Choosing moments to bound the energy of a seven-site cluster with seven bonds in the Hubbard model

The seven sites have one orbital each, and the seven bonds are 1–2–3, 4–5–6, 1–3, 1–4 and 1–7. The Hamiltonian is H = −t Σ hᵢⱼ + U Σ nᵢ↑nᵢ↓, where hᵢⱼ = Σσ (c†ᵢσ cⱼσ + h.c.) hops along a bond. Here t = 1 and U = 8, so energies are in units of t.

E₀ is the lowest energy of this finite lattice model with seven electrons. Which of 10 families of constraints raise a lower bound on it most cheaply?

Bounds are rounded outwards (lower ones down, upper ones up). Unless stated otherwise, gaps and percentages come from the printed numbers.

The one-electron levels are −2.389, −1.367, −0.394, 0, 1, 1.185 and 1.965, so seven free electrons leave an open shell, with one in the orbital at 0, at a total of −8.30. With the interaction, the best determinant found gives E₀ ≤ −1.4905, and a Lanczos vector of spin 1/2 over 1225 determinants gives E₀ ≤ −2.1050. Their difference, 0.6145, serves as the correlation energy.

A ground state chosen with total Sᶻ = ½ makes the matrix ⟨A†B⟩ positive semidefinite for A, B in any list of operators, and has ⟨A†(Σnᵢ − 7)⟩ = ⟨A†(Sᶻ − ½)⟩ = 0, so the least ⟨H⟩ under these conditions is a lower bound. The first list has 1, cᵢσ, nᵢ, nᵢ↑nᵢ↓, cᵢ↑cᵢ↓, the spins Sᵢ and their adjoints. Averaging over the symmetry (2↔3) leaves 223 unknown moments, and the bound is −8.0522. No state has the optimal moments found. They make site 5 empty, single and double with probabilities p₀ = 0.000, p₁ = 1.000 and p₂ = 0.000, for which Cauchy–Schwarz limits √(⟨h₄₅⟩² + ⟨h₅₆⟩²) to √(8p₁)(√p₀ + √p₂) = 0.00, yet they have √(1.170² + 1.573²) = 1.96.

At site 1 the equations of motion are
  [c₁↑, H] = −c₂↑ − c₃↑ − c₄↑ − c₇↑ + 8n₁↓c₁↑,
  [n₁↓c₁↑, H] = 8n₁↓c₁↑ − (n₁↓c₂↑ − S⁻₁c₂↓ + c†₂↓c₁↑c₁↓) − (n₁↓c₃↑ − S⁻₁c₃↓ + c†₃↓c₁↑c₁↓) − (n₁↓c₄↑ − S⁻₁c₄↓ + c†₄↓c₁↑c₁↓) − (n₁↓c₇↑ − S⁻₁c₇↓ + c†₇↓c₁↑c₁↓).
They suggest some of these 10 candidates, each taken together with adjoints, spin-rotated images and i ↔ j:
- Hubbard operators: nᵢ↓cᵢ↑ on the 7 sites
- bond hops: c†ᵢσ cⱼσ′ on the 7 bonds
- bond pairs: cᵢσ cⱼσ′ on the 7 bonds
- spin-dressed electrons: Sᶻᵢcⱼ↑ + S⁻ᵢcⱼ↓ on the 7 bonds
- charge-dressed electrons: nᵢcⱼ↑ on the 7 bonds
- electron triples: cᵢ↑cᵢ↓cⱼ↑ on the 7 bonds
- spin-dressed Hubbard operators: Sᶻᵢ(nⱼ↓ − ½)cⱼ↑ + S⁻ᵢ(nⱼ↑ − ½)cⱼ↓ on the 7 bonds
- distant pairs: cᵢσ cₖσ′ on the 7 pairs i, k two bonds apart
- two-site density matrices: ρ ⪰ 0 on the 7 bonds
- three-site density matrices: ρ ⪰ 0 on the 8 connected triples

Each round tries every candidate left. The table gives the share of the remaining gap that it closes, and in brackets the moments that it adds. Of those that close at least 2% and a third of the round's largest share, the best per added moment is kept. A row ends when its family is kept. We stop after six rounds. Figures for sets whose bounds aren't printed use unrounded values.

candidate | round 1 | round 2 | round 3 | round 4 | round 5 | round 6
Hubbard operators | 88% (94) | 64% (60)
bond hops | 91% (352) | 73% (330) | 33% (330) | 13% (276) | 14% (276) | 4% (192)
bond pairs | 84% (148) | 59% (126) | 17% (126) | <0.1% (106) | 0% (106) | 0% (62)
spin-dressed electrons | <0.1% (242) | 33% (208) | 76% (299)
charge-dressed electrons | 80% (225) | 40% (191) | 19% (279) | 12% (407) | 21% (546) | 19% (376)
electron triples | 0% (171) | 13% (147) | 4% (147) | 0.2% (133) | 1% (133) | 0% (56)
spin-dressed Hubbard operators | <0.1% (270) | 15% (236) | 59% (299) | 66% (391)
distant pairs | 8% (140) | 9% (140) | 1% (120) | 16% (120) | 9% (120) | 0% (110)
two-site density matrices | 71% (34)
three-site density matrices | 95% (985) | 84% (951) | 67% (921) | 61% (774) | 59% (647)

round | added | moments | largest block | seconds for the kept set | E₀ ≥ | gap/correlation energy
1 | two-site density matrices | 257 | 17 | 0.2 | −3.8257 | 280%
2 | Hubbard operators | 317 | 17 | 0.2 | −2.7163 | 99%
3 | spin-dressed electrons | 616 | 23 | 0.4 | −2.2514 | 24%
4 | spin-dressed Hubbard operators | 1007 | 34 | 0.6 | −2.1544 | 8.0%
5 | three-site density matrices | 1654 | 34 | 3.6 | −2.1254 | 3.3%
6 | charge-dressed electrons | 2030 | 45 | 5.8 | −2.1215 | 2.7%

The spin-dressed electrons work together with the two-site density matrices: they raise the bound by under 0.001 in round 1, but by 0.561 in round 2. Once the two-site density matrices are in, the gain from bond hops falls from 5.411 to 1.256. Leaving one family out of the final set multiplies its gap by 1.00 (two-site density matrices), 6.1 (Hubbard operators), 3.1 (spin-dressed electrons), 2.6 (spin-dressed Hubbard operators), 2.4 (three-site density matrices) and 1.24 (charge-dressed electrons).

Here are some uncertified moments of the optima found, beside the symmetry-averaged trial state's. Some spin correlations are left out.

moment | round 1 | round 2 | round 6 | trial state
⟨n₁⟩ | 1.000 | 1.001 | 1.011 | 1.013
⟨n₂⟩ | 1.000 | 0.998 | 0.991 | 0.990
⟨n₄⟩ | 1.000 | 1.002 | 1.003 | 1.003
⟨n₅⟩ | 1.000 | 1.001 | 1.000 | 1.000
⟨n₁↑n₁↓⟩ | 0.061 | 0.064 | 0.058 | 0.057
⟨n₂↑n₂↓⟩ | 0.061 | 0.034 | 0.029 | 0.029
⟨n₄↑n₄↓⟩ | 0.061 | 0.042 | 0.037 | 0.036
⟨n₅↑n₅↓⟩ | 0.060 | 0.043 | 0.039 | 0.038
⟨n₆↑n₆↓⟩ | 0.035 | 0.023 | 0.023 | 0.023
⟨h₁₂⟩ | 0.712 | 0.559 | 0.274 | 0.245
⟨h₁₄⟩ | 1.258 | 0.726 | 0.599 | 0.570
⟨h₁₇⟩ | 0.809 | 0.719 | 0.731 | 0.743
⟨h₂₃⟩ | 1.128 | 0.696 | 0.846 | 0.896
⟨h₄₅⟩ | 1.291 | 0.772 | 0.592 | 0.567
⟨S₁·S₂⟩ | – | – | −0.026 | −0.002
⟨S₁·S₄⟩ | – | – | −0.356 | −0.331
⟨S₁·S₇⟩ | – | – | −0.502 | −0.519
⟨S₂·S₃⟩ | – | – | −0.634 | −0.687

The mean occupations per one-electron orbital, each rounded on its own, are:

level | round 1 | round 2 | round 6 | trial state
−2.389 | 1.923 | 1.721 | 1.575 | 1.566
−1.367 | 1.825 | 1.545 | 1.468 | 1.462
−0.394 | 1.537 | 1.246 | 1.302 | 1.317
0.000 | 0.953 | 0.985 | 1.000 | 1.000
1.000 | 0.436 | 0.650 | 0.568 | 0.542
1.185 | 0.209 | 0.531 | 0.606 | 0.613
1.965 | 0.118 | 0.323 | 0.481 | 0.500

With the multipliers checked in interval arithmetic, the families kept give −2.1215 ≤ E₀ ≤ −2.1050. For other values of U, here is the bracket with the first list and Hubbard operators, and the share of it that one more family closes.

U | −8 | −2 | 1 | 2 | 4 | 16
E₀ ≤ | −27.784 | −12.222 | −6.742 | −5.468 | −3.712 | −1.092
E₀ ≥ | −28.888 | −12.543 | −6.834 | −5.776 | −4.362 | −1.576
bond hops | 23% | 38% | 30% | 41% | 39% | 32%
bond pairs | 0% | 0% | 0% | 4% | 12% | 20%
spin-dressed electrons | 28% | 31% | 68% | 73% | 74% | 83%
charge-dressed electrons | 44% | 52% | 50% | 35% | 26% | 15%
electron triples | 0% | 0% | 0% | 0% | 0% | 0%
spin-dressed Hubbard operators | 11% | 7% | 12% | 20% | 27% | 78%
distant pairs | 0% | 0% | 0% | 0% | 0% | 0%
two-site density matrices | 46% | 33% | 16% | 15% | 14% | 15%
three-site density matrices | 81% | 74% | 60% | 66% | 66% | 76%